Squares of differential operators for a quartic dispersion

(a) On the line, with p = −i d/dx, let H = p⁴ + 3px²p + 4x⁴ − x². Enclose E₀, the infimum of ⟨H⟩.
(b) As in (a), with H = p⁴ + 6px²p + 4x⁴ − x².

Bounds are rounded outwards (lower ones down, upper ones up). Gaps and percentages come from the rounded numbers as printed.

(a) H is real, so take ψ real. Products are reduced by parts: ∫fψψ′ = −½∫f′ψ², ∫fψ′ψ″ = −½∫f′ψ′² and ∫fψψ″ = ∫(½f″ψ² − fψ′²).

The squares
  ‖ψ″ − (3/2)x²ψ + (4/3)ψ‖² = ⟨p⁴ + 3px²p − (8/3)p² + (9/4)x⁴ − 4x² − 11/9⟩
  (7/4)‖x²ψ − (8/21)ψ‖² = ⟨(7/4)x⁴ − (4/3)x² + 16/63⟩
  (8/3)‖ψ′ + (5/4)xψ‖² = ⟨(8/3)p² + (25/6)x² − 10/3⟩
  (1/6)‖xψ‖² = ⟨(1/6)x²⟩
add up to ⟨H − 271/63⟩, so E₀ ≥ 271/63 > 4.301.

Mixing xψ′ into the squares does better:
  ‖ψ″ + 2x²ψ + (13/5)xψ′ + (6/5)ψ‖² = ⟨p⁴ + (69/25)px²p − 5p² + 4x⁴ − (54/5)x² + 58/25⟩
  (6/25)‖xψ′ + (1/3)ψ‖² = ⟨(6/25)px²p − 4/75⟩
  5‖ψ′ + (7/5)xψ‖² = ⟨5p² + (49/5)x² − 7⟩
These add up to ⟨H − 71/15⟩, so E₀ ≥ 71/15 > 4.733.

The state e^(−2x²/3) has ⟨p⁴⟩ = 4/3, ⟨px²p⟩ = 3/4, ⟨x⁴⟩ = 27/64 and ⟨x²⟩ = 3/8, so E₀ ≤ 4/3 + 9/4 + 27/16 − 3/8 = 235/48 < 4.896.

So 4.733 ≤ E₀ ≤ 4.896, a gap of 4.7% of the height above the least value of H's Weyl symbol (3.44). Numerically (uncertified) E₀ ≈ 4.8807. On the same scale the lower bounds 4.301 and 4.733 miss it by 17% and 4.3%, and the upper by 0.44%.

(b) The squares
  ‖ψ″ − 2x²ψ + (4/3)ψ‖² = ⟨p⁴ + 4px²p − (8/3)p² + 4x⁴ − (16/3)x² − 20/9⟩
  2‖xψ′‖² = ⟨2px²p⟩
  (8/3)‖ψ′ + (5/4)xψ‖² = ⟨(8/3)p² + (25/6)x² − 10/3⟩
  (1/6)‖xψ‖² = ⟨(1/6)x²⟩
add up to ⟨H − 50/9⟩, so E₀ ≥ 50/9 > 5.555.

Mixing xψ′ into the squares does better:
  ‖ψ″ + 2x²ψ + (63/20)xψ′ + (31/20)ψ‖² = ⟨p⁴ + (2369/400)px²p − (25/4)p² + 4x⁴ − (127/10)x² + 38/25⟩
  (31/400)‖xψ′ − (13/31)ψ‖² = ⟨(31/400)px²p + 143/3100⟩
  (25/4)‖ψ′ + (171/125)xψ‖² = ⟨(25/4)p² + (29241/2500)x² − 171/20⟩
  (9/2500)‖xψ‖² = ⟨(9/2500)x²⟩
These add up to ⟨H − 433/62⟩, so E₀ ≥ 433/62 > 6.983.

The state e^(−3x²/4) has ⟨p⁴⟩ = 27/16, ⟨px²p⟩ = 3/4, ⟨x⁴⟩ = 1/3 and ⟨x²⟩ = 1/3, so E₀ ≤ 27/16 + 9/2 + 4/3 − 1/3 = 115/16 < 7.188.

So 6.983 ≤ E₀ ≤ 7.188, a gap of 4.9% of the height above the least value of H's Weyl symbol (4.17). Numerically (uncertified) E₀ ≈ 7.1073. On the same scale the lower bounds 5.555 and 6.983 miss it by 37% and 3.0%, and the upper by 1.9%.